Rydberg blockade on a king's graph with vacancies (15 atoms), at detuning Δ = 6

15 atoms sit on a square grid of spacing 1 (dots are empty):
  1  2  3  4  5
  6  .  7  8  9
  .  . 10  . 11
 12 13 14 15  .
A radius of 1.6 blockades 27 pairs. No such pair may be doubly excited. In units of half the Rabi frequency, H = −Σ σˣᵢ − Δk on the allowed configurations, where k counts excited atoms and Δ = 6. Bound the lowest energy E₀.

Bounds, including those on Hψ/ψ, ⟨k⟩ and the cliques' levels, are rounded outwards (lower ones down, upper ones up). Widths come from the printed bounds.

Keeping the blockade only inside the cliques {1,2,6}, {3,7}, {4,5,8,9}, {10,13,14}, {11,15}, {12} enlarges the space, which can only lower the energy. Each clique is then a superatom whose drive grows as √size, with lowest level −(6 + √(36 + 4×4))/2 > −6.606, −(6 + √(36 + 4×3))/2 > −6.465, −(6 + √(36 + 4×2))/2 > −6.317 and −(6 + √(36 + 4×1))/2 > −6.163, so E₀ ≥ −6.606 − 2×6.465 − 2×6.317 − 6.163 = −38.333.

Off-diagonal elements are ≤ 0, so E₀ ≥ min Hψ/ψ for any ψ > 0 (Barta). The N(k) configurations with k excitations leave at most F(k) atoms free to be excited. Take ψ = 2.4ᵏ. Then Hψ/ψ (last column) is lowest for an excited set that leaves the most free:
k | N | such a set | its free atoms | F | −k/2.4 − 6k − 2.4F ≥
0 | 1 | {} | {1…15} | 15 | −36
1 | 15 | {12} | {1…11,14,15} | 13 | −37.62
2 | 78 | {1,12} | {3,4,5,7…11,14,15} | 10 | −36.84
3 | 176 | {1,12,14} | {3,4,5,7,8,9,11} | 7 | −36.05
4 | 171 | {5,11,12,14} | {1,2,3,6,7} | 5 | −37.67
5 | 63 | {1,3,5,11,12} | {10,14} | 2 | −36.89
6 | 6 | {1,3,5,10,11,12} | {} | 0 | −38.5
So this ψ gives E₀ ≥ −38.50. From above, ψ = 10ᵏ weights the rows by N×100ᵏ, mostly k = 5 (9.5%) and k = 6 (90.3%). The unrounded weights give ⟨k⟩ ≥ 5.899, so E₀ ≤ −(6 + 2/10)⟨k⟩ ≤ −36.57.

Now let ψ be any function of k. Barta gives E₀ ≥ −38 if every ratio r(k) = ψ(k+1)/ψ(k) has F(k)r(k) ≤ 38 − 6k − k/r(k−1). Rounding each down:
  r(0) = 38/15 → 2.533
  r(1) = (38 − 6 − 1/2.533)/13 → 2.431
  r(2) = (38 − 12 − 2/2.431)/10 → 2.517
  r(3) = (38 − 18 − 3/2.517)/7 → 2.686
  r(4) = (38 − 24 − 4/2.686)/5 → 2.502
  r(5) = (38 − 30 − 5/2.502)/2 → 3
and finally 38 − 36 − 6/3 ≈ 0 ≥ 0. This is a tridiagonal eigenproblem with squared off-diagonals (k+1)F(k) = 15, 26, 30, 28, 25, 12. Rayleigh's upper bound replaces F(k) by its mean (k+1)N(k+1)/N(k), giving 15, 2²×78/15 ≈ 20.8, 3²×176/78 ≈ 20.3, 4²×171/176 ≈ 15.5, 5²×63/171 ≈ 9.21, 6²×6/63 ≈ 3.43.

Or each excited atom brings its own factor:
atoms | neighbours | factor | true occupation ≈
12 | 12: {13} | 5.71 | 0.97
1, 6 | 1: {2,6} | 3.09 | 0.48
5 | 5: {4,8,9} | 5.51 | 0.97
11 | 11: {8,9,15} | 5.52 | 0.97
13 | 13: {10,12,14} | 0.46 | <0.0001
14 | 14: {10,13,15} | 3.16 | 0.72
15 | 15: {10,11,14} | 0.45 | <0.0001
2 | 2: {1,3,6,7} | 0.28 | <0.0001
3 | 3: {2,4,7,8} | 3.09 | 0.72
9 | 9: {4,5,8,11} | 0.41 | <0.0001
4 | 4: {3,5,7,8,9} | 0.3 | <0.0001
7 | 7: {2,3,4,8,10} | 3.09 | 0.24
10 | 10: {7,8,13,14,15} | 3.16 | 0.24
8 | 8: {3,4,5,7,9,10,11} | 0.18 | <0.0001
Of the 510 configurations, none is worse than the first of these three:
  {2,4,11,12} excited, {10,14} free: −24 − 1/0.28 − 1/0.3 − 1/5.52 − 1/5.71 − 2×3.16 ≥ −37.582
  {2,4,11,12,14} excited, none free: −30 − 1/0.28 − 1/0.3 − 1/5.52 − 1/5.71 − 1/3.16 ≥ −37.578
  {2,4,10,11,12} excited, none free: −30 − 1/0.28 − 1/0.3 − 1/3.16 − 1/5.52 − 1/5.71 ≥ −37.578
So E₀ ≥ −37.582, against −38.50 with one factor.

Barta's and Rayleigh's bounds, each optimized separately, with parameters counted after symmetry and widths relative to the 1.3489 that driving provably gains below −36:
  ψ(k), from the two tridiagonal eigenvalues (6 parameters): [−37.9996, −36.5906], 104%
  a factor per excited atom (14 parameters, 0.2 s): [−37.5016, −37.3316], 13%
  × a function of k (19 parameters): [−37.4452, −37.3317], 8.4%
  × a factor per free atom (30 parameters, 0.2 s): [−37.3542, −37.3483], 0.44%
  × pair factors at distance 2 in the blockade graph (51 parameters, 0.4 s): [−37.3534, −37.3483], 0.38%
  eigenvector (all 510 configurations): [−37.3490, −37.3489]

Eigenvectors also give E₀ ≥ −35.9032 at Δ = 5.75 and −38.7987 at 6.25. By concavity in Δ, the ground state's ⟨k⟩ lies between 4(37.3489 − 35.9032) = 5.7828 and 4(38.7987 − 37.3489) = 5.7992. So a measurement finds one of the 6 maximum independent sets with probability ≥ ⟨k⟩ − 5 ≥ 0.7828 (numerically 0.81).